Branching on symmetry in a 2-RDM bound: 9 electrons in 8 orbitals of the radical [CH2][SiH]=S with its H4–C–Si–S dihedral at 0°

The radical CH₃SSi (SMILES [CH2][SiH]=S), turned about its C–Si bond so that the dihedral H4–C–Si–S is 0° (from 180°). Bond lengths in Å: C–Si 1.81; Si–S 2.01. We keep 9 electrons in 8 localized ROHF/cc-pVDZ orbitals of the doublet, and freeze the other 30. Filled in the mean field: 1 = σ(C–Si), 2 = σ(Si–S), 3 = s(S), 4 = π(Si–S). Half filled: 5 = p(C). Empty: 6 = π*(Si–S), 7 = σ*(Si–S), 8 = σ*(C–Si).

H = Σ h_pq E_pq + ½ Σ (pq|rs)(E_pq E_rs − δ_qr E_ps), where E_pq = a_p†a_q + b_p†b_q, and a and b annihilate up and down electrons. Our bounds are for this finite model, defined by these rounded integrals, with h_pq = h_qp, (pq|rs) = (qp|rs) = (rs|pq) and all others zero. Repulsion integrals under 15 were replaced by their mean field. All energies are in millihartree.
h11 = −3076, h22 = −3462, h33 = −3140, h44 = −2814, h55 = −2396, h66 = −2417, h77 = −2571, h88 = −2297, h12 = −62, h13 = 17, h17 = −89, h18 = −7, h23 = −257, h27 = 151, h28 = 84, h37 = 188, h45 = 49, h46 = 101, h56 = −100, h78 = 113
(11|11) = 635, (11|22) = 263, (11|33) = 166, (11|44) = 218, (11|55) = 462, (11|66) = 320, (11|77) = 278, (11|88) = 482, (22|22) = 569, (22|33) = 352, (22|44) = 396, (22|55) = 213, (22|66) = 323, (22|77) = 441, (22|88) = 299, (33|33) = 559, (33|44) = 384, (33|55) = 157, (33|66) = 254, (33|77) = 344, (33|88) = 200, (44|44) = 381, (44|55) = 191, (44|66) = 287, (44|77) = 346, (44|88) = 242, (55|55) = 477, (55|66) = 275, (55|77) = 223, (55|88) = 378, (66|66) = 325, (66|77) = 309, (66|88) = 316, (77|77) = 388, (77|88) = 296, (88|88) = 422
(15|15) = 55, (18|18) = 99, (24|24) = 48, (27|27) = 85, (34|34) = 55, (36|36) = 25, (37|37) = 39, (45|45) = 18, (46|46) = 60, (47|47) = 19, (56|56) = 45, (58|58) = 18, (67|67) = 23, (68|68) = 22, (78|78) = 24
(11|17) = −25, (11|18) = 79, (11|27) = 51, (11|28) = −32, (11|37) = −30, (11|45) = 48, (11|46) = 43, (11|56) = −50, (11|78) = −33, (22|17) = 29, (22|18) = −39, (22|23) = 28, (22|27) = −29, (22|37) = −60, (22|45) = −29, (22|56) = 36, (33|17) = 20, (33|18) = −17, (33|27) = −89, (33|37) = 37, (33|45) = −54, (33|46) = −98, (33|56) = 40, (44|17) = 19, (44|18) = −24, (44|23) = 22, (44|27) = −44, (44|37) = −24, (44|45) = −37, (44|46) = −47, (44|56) = 36, (55|17) = −21, (55|18) = 89, (55|27) = 27, (55|28) = −21, (55|37) = −19, (55|45) = 44, (55|46) = 20, (55|56) = −85, (55|78) = −24, (66|18) = −17, (66|27) = 24, (66|37) = −27, (66|46) = 27, (77|17) = 19, (77|18) = −33, (77|23) = 15, (77|27) = −18, (77|37) = −34, (77|45) = −19, (77|56) = 29, (88|18) = 44, (88|27) = 44, (88|28) = −16, (88|37) = −31, (88|45) = 29, (88|46) = 37, (88|56) = −29, (88|78) = −17
(15|68) = −24, (17|18) = −16, (18|56) = −49, (23|27) = −20, (23|37) = −17, (24|34) = 25, (24|36) = −19, (24|67) = 27, (27|45) = 23, (27|46) = 53, (34|35) = −15, (34|36) = −36, (45|46) = 24

We want a narrow window on the energy E of the lowest doublet. Does symmetry help more than further positivity conditions? The variational 2-RDM (two-electron reduced density matrix) lower bound, or bootstrap, is a semidefinite program. Its unknowns are the one- and two-body moments (expectation values), and it minimizes ⟨H⟩ under conditions that the true state meets. The moments that it finds, the minimizer, need not be those of any state. They can be taken real, and averaged over spin rotations and the changes of orbitals' signs that leave H unchanged. For an open shell, averaging over rotations makes the program smaller but the bound weaker. We start with the sum rules ⟨N⟩ = 9, ⟨E_pq N⟩ = 9⟨E_pq⟩ and ⟨S²⟩ = ¾, and with ⟨O†O⟩ ≥ 0 for every O that removes two electrons (the P condition), adds two (Q) or moves one (G). Our plan from the start is to branch on a symmetry. In the first step we compare that with some cheap conditions, and then we set a target for the gap. At each later step we try further conditions, going on to larger ones, up to a limit, if none gains much. We shortlist them by their results, and from that list keep the cheapest that meets the target, or else the cheapest that gains at least three quarters as much as the best.

For orbital 1, say, α1 = a1†a1, β1 = b1†b1, α1′ = 1 − α1, n1 = E11, m1 = 2 − n1, q1 = n1 − 1, S1 is its spin, and s1 and d1 project on single and double occupation. A configuration lists the number of electrons in each orbital. The upper bound comes from a trial state, here the lowest doublet eigenvector, at −16390.166. Its main configurations, with their weights rounded down, are 22221000 94.9%, 22201200 1.1%, 21211110 0.95%, 22211100 0.60%, 22202100 0.40%, 22212000 0.38%. Numbers are computed in floating point unless they are called proved. Proved bounds are rounded outwards. Unproved energies and gains can be off by 1 in their last digit, as we round them so that they add up. Working uses the printed numbers, an expectation value given without working uses the unrounded moments, and a 0 may be a small number rounded.

Step 1. P, Q and G give −16399.241, which leaves a gap of 9.075. We show a few of the moments, rounded, in units of 10⁻⁴. We mostly pick ones that differ a lot from the trial state's, or that a test below depends on.
moment | meaning | trial state | minimizer
d6 | π*(Si–S) doubly occupied | 126 | 226
m4 | holes in π(Si–S) | 559 | 920
q5 | excess electrons in p(C) | 66 | 350
s5 | p(C) singly occupied | 9865 | 9603
S5·S6 | spin correlation of p(C) and π*(Si–S) | −23 | −214
E65 | an electron from p(C) to π*(Si–S) | 194 | 570
E81E65 | electrons from σ(C–Si) to σ*(C–Si) and from p(C) to π*(Si–S) | 801 | 1290
Against the trial state, the minimizer changes the terms of H that move no electrons by +23.19. Among the others, it saves most on moving an electron from p(C) to π*(Si–S) (−6.62), then two electrons from σ(C–Si) and p(C) to π*(Si–S) and σ*(C–Si) (−4.80), then a pair from π(Si–S) to π*(Si–S) (−2.67).

To find the numbered tests, we scan thousands of simple inequalities at the minimizer, and pick a few that it breaks, favouring short ones with a large estimated gain. For contrast, we sometimes add one that it meets.

(1) The spin of π*(Si–S) can't pair fully with π(Si–S) and p(C) at once. They have spin j ≤ 1, and its product with a spin ½ is at least −(j + 1)/2. So S6·(S4 + S5) ≥ −s6.
⟨s6 + S4·S6 + S5·S6⟩ = 193 + (−122) + (−214) = −143, which is impossible. The trial state gives 100. Mixing in 143/243 ≈ 59% of the trial state would repair it, so alone it can close at most that much of the gap.

Erdahl's T2 condition is ⟨O†O + OO†⟩ ≥ 0 for any sum O of products of a creator followed by two annihilators. The three-body terms cancel. Three sets in braces give the orbitals for each of O's three factors. Doublet or quartet limits O to that spin. We can ask that a few orbitals have a positive reduced density matrix, with only the electron numbers and spins that the other orbitals can complete. Its higher moments are new unknowns, shared with any other condition on those orbitals.
A condition's cost is its number of Lagrange multipliers: one for an equation or inequality, and r(r + 1)/2 for each spin block with r rows, which makes 6304 for P, Q and G. Its least eigenvalue is that of its matrix at the current minimizer, in the moments' units, with a row for each distinct product of operators. Its gain is the rise in the bound when we add it and solve again. A density matrix has a row for each allowed state. Higher moments are chosen to make the least eigenvalue as large as possible, even where kept conditions share them.
To search for good orbitals for a type of condition, we estimate the gains of many choices, solve with up to three of the most promising, and list the best. Other candidates may just take the orbitals of a numbered test. In all we solve with 9 conditions, and list 6.
condition | cost | least eigenvalue | gain
(1) alone | 1 | – | 0.214
(1) for every choice of orbitals | 168 | – | 0.232
density matrices of {1,5,8}, {1,7,8} and {4,5,6} | 315 | −7.8 | 2.320
quartet T2 on {4,6}†{1,4,5,6,7,8}{2,4,5,6,7,8} | 903 | −76 | 1.024
T2 on {1,2,3,7,8}†{4,5}{4,5,6} | 940 | −73 | 1.930
density matrix of {1,5,6,8} | 944 | −1.8 | 2.713

Now consider symmetry. Every term of H changes the number of electrons in {4,5,6} by an even amount, so an eigenstate can be taken to have a definite parity there, which is that of the number of singly occupied orbitals.
{4,5,6} is odd in the trial state, which requires four inequalities. The minimizer does worst on −1 + s4 + s5 + s6 ≥ 0, with ⟨−1 + s4 + s5 + s6⟩ = −10000 + 385 + 9603 + 193 = 181, which passes this test.

We can add the density matrix of such a set with both parities, or branch: solve once with only its even states and once with only its odd ones, and take the lower of the two bounds.
orbitals | both parities | even | odd | gain
{4,5,6} | −16397.756 | −16296.968 | −16397.389 | 1.852
As planned, we branch on {4,5,6}, which gains less than the best of the conditions above, even though we put a low cap on their cost. The density matrix with both parities already gives 1.485 of that gain. Adding all of T1 instead, as defined below, would gain 5.735 at a cost of 15792. The even branch is already above the trial state, so only the odd one needs more work, and its gap is 7.223. We set a target of 0.7. From now on, a density matrix keeps only the states that can occur in that branch.

Step 2.
moment | meaning | trial state | minimizer
m4 | holes in π(Si–S) | 559 | 807
m1m4 | holes in σ(C–Si) times holes in π(Si–S) | 12 | 355
S1·S8 | spin correlation of σ(C–Si) and σ*(C–Si) | −26 | −55
S5·S8 | spin correlation of p(C) and σ*(C–Si) | 0 | 36
E81E65 | electrons from σ(C–Si) to σ*(C–Si) and from p(C) to π*(Si–S) | 801 | 1223

T1 is like T2, but for products of three annihilators. The negative eigenvalues of the whole T1 matrix, over spin orbitals, add up to −2900 in those units, with most weight on products of the orbitals 167 (6%), 248 (6%), 247 (6%) and 168 (5%). Those of T2 add up to −13307, led by 4†16 (4%), 4†17 (2%), 1†24 (2%) and 7†48 (2%).

(2) X = β1′ + β5 + α8 − α1′ − β8 takes integer values, so X(X − 1) ≥ 0.
⟨½X(X − 1)⟩ = ⟨α1′ + β8 − α1′β1′ − α1′β5 + β1′β5 − α1′α8 + β1′α8 + α1′β8 − β1′β8 + β5α8 − β5β8 − α8β8⟩ = 105 + 102 − 67 − 68 + 47 − 99 + 62 + 62 − 99 + 40 − 64 − 61 = −40, which is impossible. The trial state gives 4.

(3) W = 3 S1·S8 − 5 S5·S8 vanishes unless σ*(C–Si) has an unpaired electron. If only orbital 1 has one too, W ≥ −9/4, and if only 5 has, W ≥ −5/4. If both have, W is −½ in the quartet and −3 or 4 in the doublets. So W ≥ −3 s8.
⟨3 s8 + 3 S1·S8 − 5 S5·S8⟩ = 3(81) + 3(−55) − 5(36) = −102, which is impossible. The trial state gives 38. So alone it can close at most 102/140 ≈ 73% of the gap.

T2′ extends T2 by letting each of its two squares add its own single annihilators, on any of the same orbitals, to O. Braces limit O to some orbitals. A triangle inequality says that the probabilities of an occupation pattern on three spin orbitals and of its opposite have a nonnegative sum.
We solve with 15 conditions, and list 10.
condition | cost | least eigenvalue | gain
(3) alone | 1 | – | 0.044
density matrix of {1,5,8} | 105 | −4.1 | 0.258
quartet T2 on {1,4,7,8} | 300 | −22 | 0.384
(3) for every choice of orbitals | 336 | – | 0.158
T1 on {1,6}{1,4,5}{4,5,6,8} | 480 | −53 | 1.116
T2 on {5,6,7,8}†{8}{1,4,5,6,8} | 802 | −56 | 0.828
density matrix of {1,5,6,8} | 937 | −1.3 | 2.668
all triangle inequalities | 1120 | −21 | 0.472
quartet T2 on {4,5,6,7,8}†{1,2,7,8}{2,6,7,8} | 1275 | −39 | 1.248
T2′ on {1,5,6,7,8}†{1,8}{1,5,8} | 1395 | −46 | 1.289
We keep the density matrix of {1,5,6,8}, and the gap falls to 4.555.

Step 3.
moment | meaning | trial state | minimizer
m4 | holes in π(Si–S) | 559 | 768
m1n7 | holes in σ(C–Si) times electrons in σ*(Si–S) | 13 | 215
n7n8 | electrons in σ*(Si–S) times electrons in σ*(C–Si) | 6 | 230
S1·S2 | spin correlation of σ(C–Si) and σ(Si–S) | 0 | 23
E65 | an electron from p(C) to π*(Si–S) | 194 | 308

The negative eigenvalues of T1 add up to −1732, led by 268 (7%), 147 (5%), 158 (5%) and 128 (5%). Those of T2 add up to −7950, led by 7†68 (3%), 7†28 (2%), 6†17 (2%) and 7†18 (2%).

(4) The spin of σ(Si–S) can couple to σ(C–Si) only while that holds one electron, and S1·S2 is −¾ in a singlet and ¼ in a triplet. So S1·S2 ≤ ¼ s1.
⟨¼ s1 − S1·S2⟩ = ¼(57) − 23 = −8.75, which is impossible. The trial state gives 9.8. So alone it can close at most 8.75/18.55 ≈ 47% of the gap.

(5) X = α1′ + α2′ + α3′ − α7 takes integer values, so X(X − 1) ≥ 0.
⟨½X(X − 1)⟩ = ⟨α7 + α1′α2′ + α1′α3′ − α1′α7 + α2′α3′ − α2′α7 − α3′α7⟩ = 132 + 38 + 5 − 63 + 4 − 110 − 18 = −12, which is impossible. The trial state gives 3.9. So alone it can close at most 12/15.9 ≈ 75% of the gap.

We solve with 22 conditions, and list 12. From a long list like this one we also drop some at random, but never the best of all.
condition | cost | least eigenvalue | gain
(4) alone | 1 | – | 0.009
(5) alone | 1 | – | 0.044
(4) for every choice of orbitals | 56 | – | 0.010
quartet T2 on {1,2,7,8} | 300 | −29 | 0.459
T2′ on {4,5,7,8}†{8}{1,5} | 387 | −24 | 0.456
quartet T2 on {4,5,6,7,8}†{1,7,8}{2,7,8} | 465 | −34 | 0.653
density matrix of {1,2,7,8} | 934 | −1.2 | 1.070
density matrix of {1,2,3,7} | 934 | −0.63 | 0.422
T2 on {1,2,4,5,7,8}†{1,8}{1,5,8} | 1347 | −35 | 0.671
T2′ on {1,5,6,7,8}†{1,8}{1,5,8} | 1395 | −33 | 0.392
T1 on {1,8}{1,6,7,8}{2,4,5,6,8} | 1516 | −31 | 0.806
quartet T2 on {3,4,5,6,7,8}†{1,4,7,8}{2,4,7,8} | 1830 | −34 | 0.762
We keep the density matrix of {1,2,7,8}, and the gap falls to 3.485.

Step 4.
moment | meaning | trial state | minimizer
m4 | holes in π(Si–S) | 559 | 738
s5 | p(C) singly occupied | 9865 | 9769
E65 | an electron from p(C) to π*(Si–S) | 194 | 312
E54m1 | an electron from π(Si–S) to p(C), times holes in σ(C–Si) | 13 | 100
E21E65 | electrons from σ(C–Si) to σ(Si–S) and from p(C) to π*(Si–S) | 1 | −68
Against the trial state, the minimizer changes the terms of H that move no electrons by +11.64. Among the others, it saves most on moving an electron from p(C) to π*(Si–S) (−1.98), then a pair from σ(Si–S) to σ*(Si–S) (−1.34), then two electrons from σ(C–Si) and p(C) to π*(Si–S) and σ*(C–Si) (−1.29).

The negative eigenvalues of T1 add up to −953, led by 158 (7%), 247 (7%), 257 (6%) and 457 (5%). Those of T2 add up to −4330, led by 6†27 (3%), 6†47 (2%), 4†27 (2%) and 7†47 (2%).

(6) This tests the amplitude for moving an electron from π(Si–S) to p(C) with the T1 operators u = a1b5a8, v = a1b4a8, w = a2b6a8 and x = a1a4b8, writing (u,v) for ⟨u†v + vu†⟩.
(u,u) = ⟨α1β5α8 + α1′β5′α8′⟩ = ⟨α1′ − α1′β5 − α1′α8 + β5α8⟩ = 79 − 33 − 69 + 27 = 4
(v,v) = ⟨α1β4α8 + α1′β4′α8′⟩ = ⟨α8 + α1′β4′ − α1′α8 − β4′α8⟩ = 73 + 26 − 69 − 17 = 13
(w,w) = ⟨α2β6α8 + α2′β6′α8′⟩ = ⟨α2′ − α2′β6 − α2′α8 + β6α8⟩ = 111 − 53 − 15 + 18 = 61
(x,x) = ⟨α1α4β8 + α1′α4′β8′⟩ = ⟨β8 + α1′α4′ − α1′β8 − α4′β8⟩ = 73 + 23 − 46 − 17 = 33
(u,v) = ⟨−b5†b4α1′ + b5†b4α8⟩ = −25 + 10 = −15
(u,w) = ⟨a2†b6†b5a1⟩ = −17
(u,x) = ⟨−a8†b5†b8a4⟩ = −5
(v,w) = ⟨a2†b6†b4a1⟩ = −1
(v,x) = ⟨−a4†b8†b4a8⟩ = 3
(w,x) = 0
For O = 7u + 4v + 2w + x, (O,O) = 49(4) + 16(13) + 4(61) + 33 + 56(−15) + 28(−17) + 14(−5) + 16(−1) + 8(3) + 4(0) = −697, which is impossible. The trial state gives 367. So alone it can close at most 697/1064 ≈ 66% of the gap.

We solve with 15 conditions, and list 11.
condition | cost | least eigenvalue | gain
(6) alone | 1 | – | 0.047
T1 on {8}{1,2}{4,5,6} | 99 | −13 | 0.228
density matrices of {2,3,4}, {2,3,5}, {2,3,6} and {2,3,7} | 420 | −0.48 | 0.118
quartet T2 on {4,5,6,7}†{1,6,7,8}{2,6,7,8} | 820 | −19 | 0.212
T1 on {6,7}{2,3,6}{1,2,4,5} | 1074 | −25 | 0.289
T1 on {1,8}{1,6,7,8}{2,4,5,6,8} | 1516 | −17 | 0.282
T2 on {2,4,6,7}†{4,6,7}{2,4,5,6} | 3906 | −31 | 0.354
T1 on {1,2,3,4,5,6,7} | 6958 | −39 | 0.726
quartet T2 on {1,2,4,5,6,7}†{1,4,5,6,7,8}{2,4,5,6,7,8} | 8001 | −21 | 0.428
all of T1 | 15792 | −42 | 1.164
T2 on {1,2,3,4,5,6,7}†{1,4,6,7}{2,5,6,7} | 23492 | −40 | 0.773
We keep all of T1, and the gap falls to 2.321.

Step 5.
moment | meaning | trial state | minimizer
m4 | holes in π(Si–S) | 559 | 652
s5 | p(C) singly occupied | 9865 | 9811
m1n7 | holes in σ(C–Si) times electrons in σ*(Si–S) | 13 | 90
E65 | an electron from p(C) to π*(Si–S) | 194 | 268
E81E65 | electrons from σ(C–Si) to σ*(C–Si) and from p(C) to π*(Si–S) | 801 | 909

The negative eigenvalues of T2 add up to −835, led by 7†27 (4%), 7†47 (3%), 4†18 (3%) and 8†18 (3%).

We solve with 7 conditions, and list 6.
condition | cost | least eigenvalue | gain
density matrices of {1,2,3}, {2,3,5}, {2,3,6} and {2,3,7} | 420 | −0.12 | 0.058
T2 on {2,3,4,6,7}†{2,6,7}{2,3,4,6,7} | 6600 | −5.2 | 0.129
T2′ on {2,3,4,6,7}†{1,2,3,7}{2,4,6,7,8} | 22570 | −8.9 | 0.315
T2 on {1,2,3,4,5,6,7}†{1,4,6,7}{2,5,6,7} | 23492 | −8.1 | 0.134
quartet T2 | 25200 | −6.8 | 0.373
T2′ on {1,2,4,5,6,7,8}†{1,2,5,6,7}{2,4,5,6,7,8} | 61873 | −30 | 0.749
We keep T2′ on {1,2,4,5,6,7,8}†{1,2,5,6,7}{2,4,5,6,7,8}, and the gap falls to 1.572.

Step 6. The unit is now 10⁻⁵.
moment | meaning | trial state | minimizer
m4 | holes in π(Si–S) | 5586 | 6324
s5 | p(C) singly occupied | 98652 | 98234
S5·S6 | spin correlation of p(C) and π*(Si–S) | −233 | −451
E32 | an electron from σ(Si–S) to s(S) | 466 | 651
E65 | an electron from p(C) to π*(Si–S) | 1941 | 2476

The negative eigenvalues of T2 add up to −3138, led by 7†27 (5%), 8†18 (4%), 7†47 (3%) and 3†36 (3%).

(7) Let T = S2 + S3 + S7, the spin of σ(Si–S), s(S) and σ*(Si–S), and R = S − T. They must couple to spin ½, so T·S = ½(S² + T² − R²) is 0 if T² = 0, and otherwise has these ranges: T² = ¾, −¼ to ¾; T² = 2, −½ to 1; T² = 15/4, −¾ to 5/4. So T² + 3 T·S ≥ 0.
⟨T²⟩ = ⟨¾ s2 + ¾ s3 + ¾ s7 + 2 S2·S3 + 2 S2·S7 + 2 S3·S7⟩ = ¾(1379) + ¾(155) + ¾(1407) + 2(−36) + 2(−950) + 2(−68) ≈ 98
⟨T·R⟩ = ⟨S1·S2 + S2·S4 + S2·S5 + S2·S6 + S2·S8 + S1·S3 + S3·S4 + S3·S5 + S3·S6 + S3·S8 + S1·S7 + S4·S7 + S5·S7 + S6·S7 + S7·S8⟩ = 4 + (−119) + (−2) + 90 + (−18) + (−6) + (−20) + (−24) + 7 + 1 + (−51) + 117 + 31 + (−102) + (−29) = −121
With T·S = T² + T·R, ⟨T² + 3 T·S⟩ = ⟨4 T² + 3 T·R⟩ = 4(98) + 3(−121) = 29, so it holds. The trial state gives 72.

condition | cost | least eigenvalue | gain
quartet T2 on {1,2,3,4,6,7}†{1,3,4,5,6,7,8}{2,3,4,5,6,7,8} | 14196 | −36 | 0.175
T2′ on {1,2,3,4,7}†{2,3,4,7}{1,2,3,4,6,7} | 17363 | −65 | 0.162
quartet T2 | 25200 | −39 | 0.218
We keep quartet T2 on {1,2,3,4,6,7}†{1,3,4,5,6,7,8}{2,3,4,5,6,7,8}, and the gap falls to 1.397.

We stop here, at our limit of six steps.

The bound falls short of the target. Without branching, the same additions and the density matrix of {4,5,6} with both parities would leave 1.495. For comparison, the odd branch would leave 3.160 with all of T1 at a cost of 15792, or 0.488 with all of T2′ at a cost of 164856.

For the member of the multiplet with Sz = S, which S₊ annihilates, instead of the average over rotations, P, Q and G alone would cost 18200 and leave an energy gap of 4.871.

For the conditions that we kept, the Lagrange multipliers write H as a constant plus terms with nonnegative expectation values (a sum-of-squares certificate, too long to print). Rounding them and the trial state, checking in exact arithmetic and rounding the result outwards proves that the even branch is at least −16296.969, and that −16391.563 ≤ E ≤ −16390.165.
Evaluating the certificate in the trial state shows where the remaining gap is, rounded so as to add up: 0.021 in P, 0.090 in Q, 0.374 in G, 0.063 in the density matrix of {4,5,6}, 0.122 in the density matrix of {1,5,6,8}, 0.040 in the density matrix of {1,2,7,8}, 0.139 in all of T1, 0.454 in T2′ on {1,2,4,5,6,7,8}†{1,2,5,6,7}{2,4,5,6,7,8} and 0.094 in quartet T2 on {1,2,3,4,6,7}†{1,3,4,5,6,7,8}{2,3,4,5,6,7,8}.